Grand potential of free fermions on a three-dimensional net with coordination 5 and 6 at T = 1/2

The infinite net has sites A, B and C in each cell (r₁,r₂,r₃). The bonds are A–A(0,0,1), A–B, A–C, A–C(1,0,0), A–C(0,−1,0), B–B(0,0,1), B–C, B–C(1,0,0) and their translates, where a bare letter means cell 0. Spinless fermions hop with the one-particle matrix h, whose elements are −1 on every bond, at zero chemical potential. With Boltzmann's constant 1, bound W = −T ln 2 − Ω, where Ω is the grand potential per site.

Bounds are rounded outwards (lower ones down, upper ones up), and the gaps between them come from the printed numbers.

Over h's eigenvalues ε, Ω = ⟨ε⟩/2 − T⟨ln 2cosh(ε/2T)⟩. So W is the mean of g(x) = (1/2) ln cosh(√x) over the spectrum of x = h². As a sum of T ln(1 + x/ν²) over Matsubara frequencies ν, g has derivatives of alternating sign. The absolute entries of h map the site weights (7, 6, 6) to (38, 31, 33), at most 11/2 times as much, so x ≤ 121/4.

Summing the squares in a row of hᵏ gives the diagonal of h²ᵏ.
At A, h²: 6×1² = 6; h⁴: 6² + 3×2² + 20×1² = 68; h⁶: 3×12² + 2×11² + 10² + 3×4² + 4×3² + 31×2² + 20×1² = 1002; h⁸: 68² + 34² + 2×31² + 6×22² + 2×21² + 2×20² + 8×19² + 2×18² + 2×12² + 8² + 14×6² + 15×4² + 46×3² + 17×2² + 18×1² = 17420.
At B, h²: 5×1² = 5; h⁴: 5² + 3×2² + 15×1² = 52; h⁶: 12² + 4×10² + 3×4² + 2×3² + 26×2² + 18×1² = 732; h⁸: 52² + 34² + 2×31² + 2×21² + 4×20² + 2×19² + 4×18² + 3×16² + 2×12² + 10×6² + 21×4² + 36×3² + 15×2² + 16×1² = 12434.
At C, h²: 5×1² = 5; h⁴: 5² + 2×2² + 19×1² = 52; h⁶: 2×11² + 3×10² + 2×5² + 4² + 2×3² + 23×2² + 30×1² = 748; h⁸: 52² + 2×28² + 4×22² + 4×21² + 6×20² + 4×17² + 16² + 3×8² + 4×6² + 2×5² + 34×4² + 10×3² + 34×2² + 26×1² = 12966.

For k = 0, 1, …, the moments mₖ = ⟨xᵏ⟩ begin 1, 16/3, 172/3, 2482/3, 42820/3, 832456/3, 17559694/3, 130673756. The means of (121/4 − x)xᵏ begin 299/12, 104, 907, 21507/2, 154283, 2540700.

A Gauss, Radau or Lobatto rule replaces the spectrum by a few weighted nodes with the same moments up to order K, fixing none, one or both ends of x's range as nodes. The others are the roots of a polynomial that is orthogonal under the weight which vanishes at those ends. The rule integrates a Hermite interpolant of g, whose remainder has one sign, so rules with a node at 0 give lower bounds and the others upper bounds.
K = 1: Lobatto gives (299/363) g(0) + (64/363) g(121/4), so W ≥ 0.423.
   Gauss gives g(16/3), so W ≤ 0.814.
K = 2: Radau gives (65/129) g(0) + (64/129) g(43/4), so W ≥ 0.641.
   Radau gives 0.9555 g(96/23) + (320/7197) g(121/4) ≈ 0.653 + 0.107, so W ≤ 0.760.
K = 3: Lobatto gives 0.4295 g(0) + 0.5539 g(907/104) + 0.01662 g(121/4) ≈ 0 + 0.6267 + 0.0399, so W ≥ 0.666.
   Gauss, from the roots of 130x² − 2347x + 5064, gives 0.7832 g(2.505) + 0.2168 g(15.55) ≈ 0.365 + 0.352, so W ≤ 0.717.
K = 4: Radau, from the roots of 844x² − 21518x + 100393, gives 0.3389 g(0) + 0.56502 g(6.1482) + 0.09611 g(19.35) ≈ 0 + 0.5067 + 0.1781, so W ≥ 0.684.
   Radau, from the roots of 282802x² − 4166721x + 7097160, gives 0.7008 g(1.965) + 0.2914 g(12.77) + 0.007785 g(121/4) ≈ 0.269 + 0.420 + 0.019, so W ≤ 0.708.
K = 5: Lobatto, from the roots of 236572x² − 5033606x + 19437535, gives 0.2983 g(0) + 0.5476 g(5.069) + 0.1498 g(16.21) + 0.004267 g(121/4) ≈ 0 + 0.4297 + 0.2497 + 0.0103, so W ≥ 0.689.
   Gauss, from the roots of 102059x³ − 3381598x² + 26214188x − 30367530, gives 0.5914 g(1.401) + 0.36191 g(9.594) + 0.046642 g(22.14) ≈ 0.172 + 0.435 + 0.094, so W ≤ 0.701.

Gaps are relative to the last row's midpoint, W ≈ 0.696, and some odd K are skipped.
K | W ≥ | W ≤ | gap/W
6 | 0.6934 | 0.6987 | 0.76%
7 | 0.6945 | 0.6973 | 0.40%
8 | 0.6954 | 0.6968 | 0.20%
10 | 0.69595 | 0.69630 | 0.050%
12 | 0.696081 | 0.696172 | 0.013%
14 | 0.696111 | 0.696138 | 0.0039%
These rules and 14 exact moments took 0.3 s. The high-temperature series begins 4/3 − 43/18 + 1241/135 − 36397/756 ≈ −40.01, with growing terms. Over a range of T, K = 8 gives:
T | W ≥ | W ≤
2 | 0.302853 | 0.302854
1 | 0.501232 | 0.501247
1/2 | 0.6954 | 0.6968
1/4 | 0.827 | 0.838
1/8 | 0.897 | 0.922

The derivatives of ½√x tanh(√x/2T) and of √x alternate too. At K = 14, the first gives the energy −0.94121 ≤ ⟨H − μN⟩ ≤ −0.94098 per site, hence for the entropy s = (⟨H − μN⟩ − Ω)/T, 0.20294 ≤ s ≤ 0.20347. The second gives −1.002 ≤ Ω ≤ −0.987 at T = 0.